Weighted clusters for the spin-1 bilinear-biquadratic model on a six-coordinated tetragonal net, J = (0.4, 1, 0.6), b = 0.8

Spins 1 sit on an infinite six-coordinated tetragonal net. Its 3D cell has four sites (A1 to A4), and A4(0,0,1) is A4 shifted by (0,0,1) cells. Each cell's twelve bonds form three symmetry classes:
class 1, J₁ = 0.4: A1–A4, A1–A4(0,0,1), A2–A3, A2–A3(0,0,1) (making chains)
class 2, J₂ = 1: A1–A2, A1–A3(−1,0,1), A2–A4(0,−1,0), A3–A4(1,−1,0) (making chains)
class 3, J₃ = 0.6: A1–A1(1,0,0), A2–A2(0,1,0), A3–A3(0,1,0), A4–A4(1,0,0) (making chains)
H = Σ J [Sᵢ·Sⱼ + b (Sᵢ·Sⱼ)²] counts each bond once, with b = 0.8 and ħ = 1. Bound the ground-state energy per site, e.

Bounds are rounded outwards (lower ones down, upper ones up). Unless stated otherwise, gaps and percentages come from the printed numbers.

Let c₁, c₂, c₃ be the means of ⟨S·S⟩ over each class and q₁, q₂, q₃ those of ⟨(S·S)²⟩ over each class. Then e = 0.4 c₁ + c₂ + 0.6 c₃ + 0.32 q₁ + 0.8 q₂ + 0.48 q₃. One bond has S·S = −2, −1, 1 at total spin 0, 1, 2, with levels 0.48, −0.08, 0.72 in class 1; 1.2, −0.2, 1.8 in class 2; 0.72, −0.12, 1.08 in class 3. Term by term, e ≥ −0.08 − 0.2 − 0.12 = −0.4000.

Any state bounds e from above. These repeat a unit along the given cell vectors, perhaps with commuting or disjoint gates on top, so that interval arithmetic can evaluate them on the infinite lattice.
optimized unit | repeated by | e ≤
eight unentangled spins | (1,1,0) (1,−1,0) (0,0,1) | 1.2 + 10⁻⁶
two 8-site clusters | (2,0,0) (1,1,−1) (0,2,0) | 1.1047
one 8-site cluster joined by two 3-site and one 2-site gate | (1,1,0) (1,−1,0) (0,0,1) | 1.0558

For Anderson's cluster bound, spread one cell's total couplings, 1.6 for c₁, 4 for c₂, 2.4 for c₃, 1.28 for q₁, 3.2 for q₂ and 1.92 for q₃, over the matching terms in a cluster, to make an operator W. Averaged over its symmetry copies, ⟨W⟩ = 4e in the ground state, so e ≥ λ/4 for its lowest eigenvalue λ. The weights can be tuned, and other terms added with weights that cancel over equivalent places, since neither changes that average. These are five of 27 clusters tried with tuned weights, each the best trade-off of bound and simplicity in its size range, except IV, picked as a weaker contrast:
I, a square: A1, A2, A2(0,1,0), A4
II, a class-2 bond with four of its ten neighbours: A1, A2, A4, A3(0,0,1), A1(1,0,0), A2(0,1,0)
III, a class-2 bond with six of its ten neighbours: A1, A2, A4, A3(0,0,1), A1(1,0,0), A2(0,1,0), A4(0,−1,0), A3(−1,0,1)
IV, a square with four of its 16 neighbours: A1, A2, A2(0,1,0), A4, A1(−1,0,0), A4(−1,0,0), A1(0,1,0), A4(0,−1,0)
V, a class-2 bond with eight of its ten neighbours: A1, A2, A4, A3(0,0,1), A1(1,0,0), A2(0,1,0), A4(0,−1,0), A3(−1,0,1), A3, A4(0,0,1)

The table has certified lower bounds on e, with the number of free weights in brackets. The gap is from a row's best bound to the best trial state's energy, relative to 1.0775, that state's depth below the infinite-temperature energy 32/15.
cluster | sites | bonds by class | equal weights | tuned weights | added pair terms | added four-site terms | gap | seconds
I | 4 | 1+2+1 | 0.4311 | none free | none free | none free | 58% | <0.1
II | 6 | 2+3+2 | 0.4313 | 0.5097 (2) | 0.5100 (4) | none free | 51% | 0.1
III | 8 | 2+5+2 | 0.4735 | 0.5910 (4) | 0.5913 (6) | none free | 43% | 0.6
IV | 8 | 2+4+3 | 0.3882 | 0.5373 (6) | 0.5500 (8) | none free | 47% | 0.6
V | 10 | 4+5+2 | 0.5181 | 0.6531 (6) | 0.6612 (18) | not run | 37% | 29
On V, tuned weights close 25% of the gap from 0.5181 and added pair terms 1.5%.

Number the sites of V from 1 to 10. Each row's terms share its weight evenly.
for | terms | equal weight | mean in a ground state of that W | tuned weight
c₁ | 1–3, 2–4 | 0.8 | −0.284 | 1.08
c₁ | 1–10, 2–9 | 0.8 | −0.508 | 0.52
c₂ | 1–2 | 0.8 | −0.249 | 2.07
c₂ | 1–8, 2–7 | 1.6 | −0.901 | 1.08
c₂ | 3–6, 4–5 | 1.6 | −0.884 | 0.85
c₃ | 1–5, 2–6 | 2.4 | −0.766 | 2.4
q₁ | 1–3, 2–4 | 0.64 | 1.360 | 0.8
q₁ | 1–10, 2–9 | 0.64 | 1.246 | 0.48
q₂ | 1–2 | 0.64 | 1.319 | 1.6
q₂ | 1–8, 2–7 | 1.28 | 1.073 | 0.9
q₂ | 3–6, 4–5 | 1.28 | 1.119 | 0.7
q₃ | 1–5, 2–6 | 1.92 | 1.188 | 1.92
Equal weights let c₂ be −0.901 on 1–8 but −0.249 on the equivalent 1–2. Tuning gives these two terms the weights 0.54 and 2.1, and both means become −0.698 in a mixture of the tuned W's lowest states. For total Sᶻ = 0, 1, 2, 3, 4, W's lowest levels are 2.6118, 2.6126, 2.6126, 2.6126, 2.6126, and no other sector goes below the least of them. With these rounded weights, interval Cholesky factorization proves W ≥ 2.6117, so e ≥ 0.6529. The table's 0.6531 comes from a separate certificate, with the weights tuned to seven decimals.

That optimum still tells apart operators that the lattice makes equivalent. Added terms equalize the sets (a), (b) and (c) in turn, each the best of up to four tried, using four of the twelve further free weights.
set | added terms | mean just before its turn | weight
(a) | S·S on 1–4, 2–3 | −0.048 | −0.036
(a) | S·S on 1–6, 2–5 | 0.233 | 0.002
(a) | S·S on 7–9, 8–10 | 0.698 | 0.034
(b) | S·S on 3–5, 4–6 | −0.136 | −0.05
(b) | S·S on 5–10, 6–9 | 0.154 | 0.05
(c) | (S·S)² on 1–9, 2–10 | 1.308 | 0.031
(c) | (S·S)² on 3–8, 4–7 | 1.187 | −0.031
The twelve earlier weights are now 1.036, 0.564, 1.987, 1.094, 0.919, 2.4, 0.813, 0.467, 1.73, 0.76, 0.71, 1.92. With this rounding, W ≥ 2.6403, so e ≥ 0.6600, a gain of 0.0071. With unrounded weights, the three steps bring 65.3%, 28.3% and 6.4% of the gain. The table's 0.6612 comes from a separate certificate, with all 18 free weights tuned to seven decimals.

The best lower bound is the table's entry for V with added pair terms, whose certificate isn't printed. So 0.6612 ≤ e ≤ 1.0558, which is 0.1442 to 0.5388 below the unentangled state's 1.2. Diagonalizing 12 sites with periods (1,1,−1) (1,−1,0) (0,1,1) gives an uncertified 0.8877.
uncertified mean | optimum of cluster V | best trial state | difference × coefficient in e
c₁ | −0.3461 | −0.7566 | −0.1642
c₂ | −0.6977 | −1.1022 | −0.4045
c₃ | −0.7747 | −0.8992 | −0.0747
q₁ | 1.3363 | 1.8116 | 0.1521
q₂ | 1.2105 | 1.9022 | 0.5534
q₃ | 1.1796 | 1.8721 | 0.3324
The last column adds up to 0.3945, which differs from cluster V's gap of 0.3946 owing to rounding.

Retuning cluster III, without added terms, at other values of b gives these bounds, beside some of its uncertified means:
b | e ≥ | q₁ | q₂ | q₃
0.2 | −1.6017 | 2.15 | 2.23 | 2.30
0.4 | −0.7253 | 2.08 | 2.15 | 2.18
0.6 | 0.0728 | 1.44 | 1.56 | 1.43
1 | 1.0560 | 1.10 | 1.18 | 1.07
1.2 | 1.5009 | 1.08 | 1.13 | 1.05
1.6 | 2.3609 | 1.05 | 1.08 | 1.02
Used as a trial state at another b, the original ground state has energy e + (0.4 q₁ + q₂ + 0.6 q₃)(b − 0.8), which can't be below that row's bound. Since e ≤ 1.0558, b = 0.2 gives 0.4 q₁ + q₂ + 0.6 q₃ ≤ (−1.6017 − 1.0558)/(−0.6) ≤ 4.430.